A moment bootstrap for the extended Hubbard model on the anisotropic triangular lattice at n = 1

Spin-½ electrons move on an infinite two-dimensional lattice. The bond vectors, in the lattice basis, are of two types:
  α (sides): (1,0), (0,1), with t = 1, V = 0.5
  β (one diagonal): (1,1), with t = 0.3, V = 0.15
Each site has six bonds.

  H = Σ_bonds [−t T_ij + V q_i q_j] + Σ_sites (U/2) q_i²,

with T_ij = Σ_σ (c†_iσ c_jσ + h.c.) and q_i = n_i − 1. Here U = 16. There is n = 1 electron per site, and e is the ground-state energy per site. Which families of operators raise the lower bound on e most?

Bounds on e are rounded outwards (lower ones down, upper ones up). Gaps and percentages come from the rounded bounds.

For any operators O_a, the matrix ⟨O_a† O_b⟩ is positive semidefinite. The expectation values (moments) of a ground state averaged over the symmetries of H obey this. So the least energy of all symmetric moments that do, and that have the given density, is a lower bound, which a sum of squares certifies. Sites are named by position, so 10 is the site at (1,0). The equation of motion
  [c↑(11), H] = −0.3 [c↑(00) + c↑(22)] − [c↑(01) + c↑(10) + c↑(12) + c↑(21)] + 16(n↓(11) − ½) c↑(11) + 0.15 [q(00) + q(22)] c↑(11) + 0.5 [q(01) + q(10) + q(12) + q(21)] c↑(11)
suggests which O to try.

Positive density matrices on single bonds, kept throughout, give e ≥ −2.3101. At that optimum the amplitudes g = ⟨c†_i↑ c_j↑⟩ around a site have Σg² = 6 × 0.401² ≈ 0.965, above Pauli's limit ⟨n↑⟩(1 − ⟨n↑⟩) = 0.500 × 0.500 ≈ 0.250. Operators are taken from windows: those of radius 0 and 1, counted in bonds, around the sites 00 01 02 10 11 12 hold 6 and 18 sites. Taking as O every c_i and c†_i in the largest window gives −1.4521. That optimum has Σg² = 4 × 0.204² + 2 × 0.098² ≈ 0.186. The site is empty, spin up, spin down or doubly occupied with probabilities 0.022, 0.478, 0.478 and 0.022, for which Cauchy–Schwarz allows 0.478(√0.022 + √0.022)² ≈ 0.042, so no state has these moments. Adding b_iσ = (2n_i,−σ − 1)c_iσ gives −0.5128.

Upper bounds come from trial states. Uncorrelated sites, filled at random so as to minimize just the on-site terms, have energy 0. A Hartree–Fock state in a doubled cell (local spins up to 0.48, hardly any net spin) gives e ≤ −0.2527. Separate strips holding 5/6 of the bonds, in matrix-product states of bond dimension 120, give e ≤ −0.2607. A gap is the distance from a lower bound to −0.2607, relative to the energy 0.2607 gained over the uncorrelated sites.

Each round now tries every remaining family and keeps the best. One-site operators fill the window of radius 1, and the others that of radius 0, which has 9 bonds. Here a pair i, j is a bond; a triple i, j, k is any three connected sites; l is two bonds from i; S is the spin. Adjoints and all spin components are included. The 4-site ρ is the density matrix of the sites 00 01 10 11. Trials above a size limit were skipped. Each entry is the rise of the rounded lower bound, in percent of the distance 0.2521 from −0.5128 to the upper bound, and 0 stands for anything under 0.05.
family | new moments at first | round 1 | round 2 | round 3 | round 4 | round 5 | round 6
{n_i, n_i², S_i, c†_i c_j} | 184 | 10.2 | 1.5 | 0.8 | 0 | 0.1 | 0
{c_i c_i, c_i c_j} | 69 | 0 | 0 | 0 | 0 | 0 | 0
q_i c_j | 135 | 17.1 | 6.4 | 2.7 | kept | kept | kept
S_i c_j | 163 | 38.0 | 15.7 | kept | kept | kept | kept
c†_i c_j c_j | 139 | 0.8 | 0 | 0.3 | 0.2 | 0.2 | 0.2
S_i S_j | 31 | 0 | 0 | 0 | 0 | 0 | 0
q_i q_j | 16 | 0 | 0 | 0 | 0 | 0 | 0
S_i b_j | 163 | 42.7 | kept | kept | kept | kept | kept
c†_i c_j c_k | 1027 | 1.9 | not tried | not tried | not tried | not tried | not tried
q_i q_j c_k | 710 | 0 | 0 | 0 | 0.2 | not tried | not tried
c†_i c_l | 31 | 0 | 0 | 0 | 0.3 | 0 | 0
S_i c_l | 138 | 3.4 | 2.7 | 1.7 | 2.5 | kept | kept
4-site ρ | 283 | 9.7 | 6.5 | 2.3 | 1.4 | 0.8 | kept

In the ladder each row adds to those above it. The last columns are some uncertified means at one optimum. Sums and limits use their unrounded values.
added | moments | largest matrix | seconds for this solve alone | lower bound | gap | q_i² | T_ij on α | q_i q_j on α | T_ij on β | S_i·S_j on β | Σg² | its Cauchy–Schwarz limit
bonds only | 18 | 4 | <0.1 | −2.3101 | 786% | 0.201 | 1.604 | −0.201 | 1.604 | −0.599 | 0.965 | 0.161
c_i | 35 | 18 | <0.1 | −1.4521 | 457% | 0.044 | 0.816 | −0.044 | 0.392 | −0.399 | 0.186 | 0.042
b_i | 69 | 36 | <0.1 | −0.5128 | 97% | 0.058 | 0.444 | −0.058 | 0.091 | −0.282 | 0.050 | 0.054
S_i b_j | 232 | 54 | 0.1 | −0.4052 | 55% | 0.055 | 0.394 | −0.039 | 0.052 | 0.184 | 0.039 | 0.052
S_i c_j | 481 | 72 | 0.4 | −0.3656 | 40% | 0.048 | 0.356 | −0.023 | 0.042 | 0.130 | 0.032 | 0.046
q_i c_j | 723 | 90 | 0.8 | −0.3588 | 38% | 0.046 | 0.351 | −0.012 | 0.039 | 0.150 | 0.031 | 0.044
S_i c_l | 924 | 100 | 1 | −0.3526 | 35% | 0.044 | 0.342 | −0.012 | 0.033 | 0.166 | 0.029 | 0.042
4-site ρ | 1130 | 100 | 2 | −0.3505 | 34% | 0.044 | 0.341 | −0.011 | 0.032 | 0.165 | 0.029 | 0.042
c†_i c_j c_j | 1413 | 118 | 3 | −0.3500 | 34% | 0.044 | 0.340 | −0.012 | 0.032 | 0.164 | 0.029 | 0.042
A spin with six neighbours has Σ_j S_i·S_j ≥ −2. In the row 'b_i', a site holds a spin with probability 0.942, which allows −1.884, yet the sum is −2.146. The later rows respect this to 0.01.

From the bound −0.3500 after round 6, leaving out c_i costs 0.1483; b_i costs 0.1481; S_i b_j costs 0.0251; S_i c_j costs 0.0204; S_i c_l costs 0.0043; q_i c_j costs 0.0042; 4-site ρ costs 0.0022; c†_i c_j c_j costs 0.0005.

The gap 0.0893 of the best bound splits among the terms of H by the difference of their uncertified means:
term | coefficient per site | mean in the bound | in the best trial state | part of the gap
q_i² | 8 | 0.0439 | 0.0312 | −0.1016
T_ij on α bonds | −2 | 0.3399 | 0.2507 | 0.1784
q_i q_j on α bonds | 1 | −0.0115 | −0.0075 | 0.0040
T_ij on β bonds | −0.3 | 0.0318 | 0.0044 | 0.0082
q_i q_j on β bonds | 0.15 | −0.0014 | −0.0002 | 0.0002
These approximate parts add up to 0.0892.

Result: −0.3500 ≤ e ≤ −0.2607, a gap of 34%. The best mean-field energy found, −0.2527, is too high by 0.0080 to 0.0973.